Extinction rate of an epidemic with a latent stage

Each site of an infinite chain is empty (0) or holds a particle (exposed, E, or infectious, I). Strings of adjacent sites change as follows:
I → 0 at rate 1
E → I at rate 1
I0 → IE and 0I → EI at rate 0.5 each
E → 0 at rate 0.5
II → 00 at rate 0.25
Bound the gap α above the empty state: the supremum of the rates at which the mean particle number decays exponentially from every finite start.

Bounds are rounded outwards (lower ones down, upper ones up). Percentages come from the printed bounds.

Let [w] count the occurrences of a pattern w, with * for any site, and let a prime denote the expected rate of change. Empty sites can be eliminated, as in [E0] = [E] − [EE] − [EI]. Then
[E]′ = −1.5[E] + [I] − 0.5[EI] − 0.5[IE] − [II]
[I]′ = [E] − [I] − 0.5[II]
[EE]′ = −3[EE] + 0.5[E*I] − 0.5[EEI] − 0.5[EII] + 0.5[I*E] − 0.5[IEE] − 0.5[IIE]
[EI]′ = 0.5[I] + [EE] − 3[EI] − 0.5[II] − 0.25[EII] + 0.5[I*I] − 0.5[IEI] − 0.5[III]
[IE]′ = 0.5[I] + [EE] − 3[IE] − 0.5[II] + 0.5[I*I] − 0.5[IEI] − 0.25[IIE] − 0.5[III]
[II]′ = [EI] + [IE] − 2.25[II] − 0.5[III]

Lower bounds. These equations need not close. It is enough to find a combination F, at least a multiple of the particle number, with F′ ≤ −γF in every finite configuration; then α ≥ γ.
- F = 39[E] + 50[I] has F′ = −8.5[E] − 11[I] − 19.5[EI] − 19.5[IE] − 64[II]. On the configurations E, I, EE, EI, IE, II, −F′/F is 0.22, 0.22, 0.22, 0.44, 0.44, 0.86. In general −F′ − 0.21F = 0.31[E] + 0.5[I] + 19.5[EI] + 19.5[IE] + 64[II] ≥ 0, so α ≥ 0.21.
- F = 47[E] + 50[I] − 14[EE] − 18[EI] − 18[IE] − 23[II] = 33[E] + 27[I] + 14[0E] + 19[0I] + [EI] + 4[I0] has F′ = −20.5[E] − 21[I] + 6[EE] + 7.5[EI] + 7.5[IE] − 2.25[II] − 7[E*I] + 7[EEI] + 11.5[EII] − 7[I*E] − 18[I*I] + 7[IEE] + 18[IEI] + 11.5[IIE] + 29.5[III]. On the configurations E, I, EE, EI, IE, II, −F′/F is 0.44, 0.42, 0.44, 0.43, 0.43, 0.57. In general −F′ − 0.42F = 0.64[E] + 0.12[E0] + 0.18[EI] + 0.06[IE] + 0.41[II] + 7[0II] + 7[E0I] + 2.5[EII] + 7[I0E] + 18[I0I] + 4.5[II0] ≥ 0, so α ≥ 0.42.

Upper bounds. Ending the process once its particles span more than 2 sites only speeds the decay. The shapes E, I, EE, EI, IE, II then have the generator G = [[−1.5,1,0,0,0,0], [0,−2,0,0.5,0.5,0], [1,0,−3,1,1,0], [1,0.5,0,−3,0,1], [1,0.5,0,0,−3,1], [0,2,0,0,0,−3.25]]. The vector f = (27, 20, 34, 24, 24, 16) has −Gf = (20.5, 16, 27, 19, 19, 12) ≤ 0.800f, so α ≤ 0.800. Widths 1, 2, 3, 5, 7 with f optimized give 1.50, 0.782, 0.566, 0.476, 0.4631 (the last in 2 s).

An F with F′ ≥ −γF likewise gives α ≤ γ. Linear programs over the patterns up to each length, verified in integers, give:
length | α ≥ | α ≤ | seconds
1 | 0.219 | 1.50 | 0.2
2 | 0.428 | 0.628 | 0.2
3 | 0.4578 | 0.507 | 0.3
4 | 0.4605 | 0.477 | 0.7
5 | 0.4608 | 0.4667 | 9

So 0.4608 ≤ α ≤ 0.4631, a width of 0.50% of the upper bound. Counts of single sites reach 47% of the upper bound.